The transverse-field Ising model on a sawtooth ring of 7 triangles, at Γ = 3

With Pauli matrices on 14 sites, H = C − Γ Σ Xᵢ and C = Σ J ZᵢZⱼ over 21 bonds:
J = 1 on the path 1–2–…–14, 1–3, 1–13, 1–14, 3–5, 5–7, 7–9, 9–11, 11–13
Bound the lowest energy E₀.

Bounds are rounded outwards (lower ones down, upper ones up), and the values g(b) are rounded down before they are summed. Errors come from the printed bounds.

C is least, −7, in 2186 configurations, such as {1,4,7,11} down, which frustrates 2–3, 3–5, 5–6, 8–9, 9–10, 12–13, 13–14. So −7 − 14×3 = −49 ≤ E₀ ≤ −42, the energy with every X = 1. Give each site half of its bonds' energy, of size at most ½Σ|J|. Xᵢ anticommutes with that, so E₀ ≥ −7×√(3² + 1²) − 7×√(3² + 2²) ≥ −47.375. That ignores frustration. Sharing out only 0.65C, and bounding the rest by C's minimum, E₀ ≥ −0.35×7 − 7×√(3² + 0.65²) − 7×√(3² + 1.3²) ≥ −46.825.

No off-diagonal element is positive, so E₀ ≥ min Hψ/ψ over configurations, for any ψ > 0 (Barta). Take ψ = r^(C/2) with r = 0.866. If flipping site i raises C by 2bᵢ, then Hψ/ψ = Σ g(bᵢ) with g(b) = −b/2 − 3×0.866ᵇ, which is at least −3.688 at b = 4, −3.25 at 2, −3 at 0, −3.001 at −2, −3.334 at −4. The worst configuration at each value of C:
C | configurations | down spins of the worst | Hψ/ψ
−7 | 2186 | {1,4,7,11} | 3g(4) + g(2) + 10g(0) ≥ −44.314
−3 | 5110 | {1,5,9} | 3g(4) + 8g(0) + 3g(−2) ≥ −44.067
1 | 5082 | {1,4,7} | 2g(4) + g(2) + 6g(0) + 4g(−2) + g(−4) ≥ −43.964
5 | 2870 | {1,5} | 2g(4) + 5g(0) + 5g(−2) + 2g(−4) ≥ −44.049
9 | 910 | {1,4} | g(4) + g(2) + 3g(0) + 6g(−2) + 3g(−4) ≥ −43.946
13 | 210 | {1} | g(4) + 2g(0) + 7g(−2) + 4g(−4) ≥ −44.031
17 | 14 | {2} | g(2) + 8g(−2) + 5g(−4) ≥ −43.928
21 | 2 | {} | 7g(−2) + 7g(−4) ≥ −44.345
So Barta's bound is E₀ ≥ −44.345.

The eigenvector certifies −43.49291 ≤ E₀ ≤ −43.49290. It has mean X ≈ 0.97, and weight ≈ 0.32 on the 2186 minima of C. Optimized Barta and Rayleigh bounds, with sizes counted after symmetry, and errors from that upper end relative to the 1.4929 that it gains below −42:
  log ψ ∝ C (1 parameter): −44.315 (55%) and −43.4858 (0.48%)
  a weight per bond (2 parameters): −44.218 (49%) and −43.4859 (0.47%)
  + ZᵢZⱼ at distance 2 (5 parameters): −43.601 (7.2%) and −43.49271 (0.013%)
  + all ZᵢZⱼ (10 parameters): −43.582 (6.0%) and −43.49282 (<0.01%)
  + any function of each bᵢ (12 parameters, 0.1 s): −43.507 (0.94%) and −43.49290 (<0.01%)
Minimizing ⟨H⟩ subject only to ⟨O†O⟩ ≥ 0 needs no enumeration. It gives −43.529 (2.4%; 32 moments) with O spanned by 1 and single Paulis, −43.529 (2.4%; 66 moments) with bond ZZ too and −43.49303 (<0.01%; 416 moments, 0.7 s) with all bond strings.

The two simple lower bounds at other fields, each retuned, with wC shared out among the sites and the rest bounded by C's minimum:
Γ | w | anticommutation ≥ | r | Barta ≥ | E₀ ≤
0.25 | 0.05 | −10.32 | 0.52 | −9.63 | −9.17
1 | 0.2 | −20.28 | 0.722 | −18.34 | −17.34
10 | 1 | −141.74 | 0.9532 | −140.86 | −140.49